Band bottom of a body-centred tetragonal array of dots and antidots with space group I4

A particle in the infinite continuum has H = −∇²/(4π²) + V. The cell is spanned by perpendicular vectors of lengths 1, 1 and 0.8, with the extra translation (1/2, 1/2, 1/2). With centres in fractional coordinates, V = −4 in cubes of side 0.16 (parallel to the axes) centred at (1/8, 1/4, 0.1), (1/4, 5/8, 0.6), (1/4, 7/8, 0.1) and (3/8, 1/4, 0.6); V = 4 in cubes of side 0.22 (parallel to the axes) centred at (0, 1/4, 1/2), (0, 3/4, 1/2), (1/4, 0, 1/2) and (1/4, 1/2, 0); and V = 0 elsewhere. Bound its least energy E₀.

Bounds are rounded outwards (lower ones down, upper ones up), and each term in a sum's upper bound is rounded up. Percentage widths come from the printed numbers.

The cubes fill f = 8×0.16³/0.8 ≈ 0.04096 and 8×0.22³/0.8 ≈ 0.10648 of the cell. So ⟨V⟩ ≈ 0.26208, its variance is σ² ≈ 2.2904, and −4 ≤ E₀ ≤ 0.263. Wave vectors are listed in the reciprocal basis, so exp(2πi G·r) is periodic for integers G = (h, j, l) with h + j + l even, and |G|² = h² + j² + 1.5625l². The ground state is periodic, and every wave but the constant has kinetic energy t = |G|² ≥ 2. Temple's bound fails, since 2 − 4 doesn't exceed ⟨V⟩. Capping all those t at 2 lowers H to 2 + V minus 2 times the projector on the constant. So E is a lower bound if 2 + V − E is positive, with harmonic mean at least 2. At E = −2.146 that mean is 1/(0.04096/0.146 + 0.10648/8.146 + 0.85256/4.146) ≈ 2.0030.

The Fourier coefficients are V(G) = Σ V f F S, where F is the product of sin x/x at x = π × side × each Cartesian component of G, and S is the mean of exp(−2πi G·r) over the centres. Let w sum |V(G)|² over a set of equivalent G, so that by Parseval the w total σ². Among the first shells, it vanishes for (1, 1, 0) and (1, 1, 2). Off the constant, H ≥ t − 4, so by the Schur complement any E below −2 with Σ w/(t − 4 − E) ≤ ⟨V⟩ − E is a lower bound. Try E = −2.001, with F and w calculated from unrounded values:

G | count | t | F | S | w | w/(t − 1.999) ≤
(1, 0, 1) | 8 | 2.5625 | 0.897, 0.812 | 0.286 − 0.208i, −0.5 | 0.37686 | 0.6688
(2, 0, 0) | 4 | 4 | 0.840, 0.711 | −0.5, 0 | 0.0189 | 0.0095
(0, 0, 2) | 2 | 6.25 | 0.757, 0.572 | 0.309 − 0.951i, 1 | 0.112 | 0.0264
(2, 1, 1) | 8 | 6.5625 | 0.753, 0.577 | −0.691 + 0.502i, 0.5 | 0.3769 | 0.0826
(1, 2, 1) | 8 | 6.5625 | 0.753, 0.577 | 0.118 − 0.086i, 0.5 | 0.0946 | 0.0208
(2, 2, 0) | 4 | 8 | 0.705, 0.505 | 0, −1 | 0.1850 | 0.0309

The remaining 1.1261, or 49% of σ², has t ≥ 10 and adds at most 0.1408. The total, 0.9798, is under ⟨V⟩ − E ≥ 2.2630, so E₀ ≥ −2.001, which beats −2.146.

Now keep all waves below t = Λ, and write [g] for a function's matrix in them. Schur's bound subtracts ([V²] − [V]²)/(Λ − 4 − E) from [V]. Capping the kinetic energy at Λ replaces [V] by [1/(Λ + V − E)]⁻¹ − Λ + E, since a positive g is at least [1/g]⁻¹. Either way, E is a lower bound if t plus that matrix has no eigenvalue below E.

waves | Λ | Ritz (upper) | Schur | capped | width/(⟨V⟩ − E₀) | time
1 | 2 | 0.27 | −2.76 | −2.15 | 926% | 4 ms
17 | 6.25 | 0.13 | −0.50 | −0.26 | 149% | 5 ms
47 | 10 | 0.05 | −0.15 | −0.10 | 57% | 9 ms
167 | 22.25 | 0.011 | −0.033 | −0.026 | 14% | 75 ms
369 | 38.6 | 0.004 | −0.014 | −0.012 | 6.1% | 0.5 s
995 | 72 | 0.0008 | −0.0058 | −0.0055 | 2.4% | 12 s

So −0.0055 ≤ E₀ ≤ 0.0008. The table's percentages take ⟨V⟩ − E₀ as 0.26128. From 167 waves on, the width falls about as Λ^−1.5. The Ritz state has kinetic energy 0.25, and 10% and 4.0% of its weight in the two sets of cubes, which fill 4.1% and 11%.

Second-order perturbation theory has Σw/t ≈ 0.1471 + 0.0047 + 0.0179 + 0.0574 + 0.0144 + 0.0231, plus at most 0.1127. Its energy, in [−0.116, −0.002], isn't placed on either side of E₀ by these bounds.

At other strengths:

V scaled by | ⟨V⟩ | capped, one wave | E₀ from 369 waves
−1 | −0.262 | −2.356 | [−0.671, −0.646]
0.25 | 0.066 | −0.011 | [0.0469, 0.0479]
1 | 0.262 | −2.146 | [−0.012, 0.004]
4 | 1.048 | −14.093 | [−4.59, −3.95]